A two-dimensional donor in a magnetic field, with a flux line: moment bounds

In effective atomic units H = ½(p + A)² − 1/r in the continuum plane, with A_φ = 2r + 0.5/r and no spin. Enclose E, the lowest level that goes as e^(imφ) with m = 0 and vanishes at the origin.

Bounds are rounded outwards (lower ones down, upper ones up). Gaps and percentages come from the printed numbers.

The radial potential is 0.125/r² − 1/r + 1 + 2r². Without the charge, the lowest radial function is g = r^(1/2) exp(−r²), at 4. Write E = 4 − b. Then b > 0, and dropping the r² term gives b ≤ 3.5.

The true radial function ψ is positive, so μⱼ = ∫rʲgψ dr are moments of a positive measure. Testing the equation against rʲg gives (b + 2j)μⱼ₊₁ = μⱼ + ½j(j + 1)μⱼ₋₁. From μ₀ = 1,
  μ₁ = 1/b
  μ₂ = (μ₁ + μ₀)/(b + 2) = (1 + b)/[b(2 + b)]
  μ₃ = (μ₂ + 3μ₁)/(b + 4) = (7 + 4b)/[b(2 + b)(4 + b)]
  μ₄ = (μ₃ + 6μ₂)/(b + 6) = (31 + 34b + 6b²)/[b(2 + b)(4 + b)(6 + b)]
  μ₅ = (μ₄ + 10μ₃)/(b + 8) = (451 + 344b + 46b²)/[b(2 + b)(4 + b)(6 + b)(8 + b)]
  μ₆ = (μ₅ + 15μ₄)/(b + 10) = (4171 + 4889b + 1276b² + 90b³)/[b(2 + b)(4 + b)(6 + b)(8 + b)(10 + b)]

So every Hankel determinant of the moments is positive. Each is cleared of positive factors here, and solved within the interval left so far.
  μ₀μ₂ − μ₁²: −2 + b² > 0, so b ≥ 1.4142.
  μ₁μ₃ − μ₂²: 10 + 6b − 2b² − b³ > 0, so b ≤ 2.3539.
  3×3, from μ₀ to μ₄: 80 − 184b − 356b² − 72b³ + 96b⁴ + 45b⁵ + 5b⁶ > 0, so b ≥ 1.7238.
  3×3, from μ₁ to μ₅: 31280 + 56728b + 29964b² − 4220b³ − 10050b⁴ − 3855b⁵ − 604b⁶ − 34b⁷ > 0, so b ≤ 1.8124.
  4×4, from μ₀ to μ₆: 24183040 + 61291776b + 42347840b² − 17968192b³ − 39140560b⁴ − 17541120b⁵ + 1271944b⁶ + 4163360b⁷ + 1796980b⁸ + 395100b⁹ + 49035b¹⁰ + 3258b¹¹ + 90b¹² > 0, so b ≥ 1.7706.

To illustrate, take b a little off the final result. At b = 1.76, μ₁ to μ₆ are 0.568182, 0.417070, 0.368336, 0.369942, 0.415297 and 0.507180, and the matrix from μ₀ has pivots 1.00, 0.0942, 0.0129 and −0.013. At b = 1.79, μ₁ to μ₇ are 0.558659, 0.411256, 0.360489, 0.363033, 0.405304, 0.496250 and 0.653200, and the matrix from μ₁ has pivots 0.559, 0.0577, 0.00752 and −0.021. So both are excluded.

Exact root isolation continues this, with abs(b) taken at the last upper bound:
last moment | degree in b | b ≥ | b ≤ | gap/abs(b) | seconds
μ₂ | 2 | 1.4 | 3.5 | 1.2 | <0.001
μ₃ | 3 | 1.41 | 2.36 | 0.53 | <0.001
μ₄ | 6 | 1.72 | 2.36 | 0.36 | 0.002
μ₅ | 7 | 1.723 | 1.813 | 0.051 | 0.003
μ₆ | 12 | 1.770 | 1.813 | 0.024 | 0.005
μ₇ | 14 | 1.7706 | 1.7792 | 0.0048 | 0.008
μ₈ | 20 | 1.7757 | 1.7792 | 0.0020 | 0.01
μ₉ | 22 | 1.77577 | 1.77653 | 4.3e-4 | 0.02
μ₁₀ | 30 | 1.77624 | 1.77653 | 1.6e-4 | 0.03
μ₁₁ | 33 | 1.776249 | 1.776314 | 3.7e-5 | 0.05
μ₁₂ | 42 | 1.776291 | 1.776314 | 1.3e-5 | 0.08
μ₁₃ | 45 | 1.7762910 | 1.7762964 | 3.0e-6 | 0.1
μ₁₄ | 56 | 1.7762945 | 1.7762964 | 1.1e-6 | 0.2
So 2.2237036 ≤ E ≤ 2.2237055. First-order theory gives b ≈ √2·Γ(1)/Γ(3/2) ≈ 1.596, which understates the binding by 10%.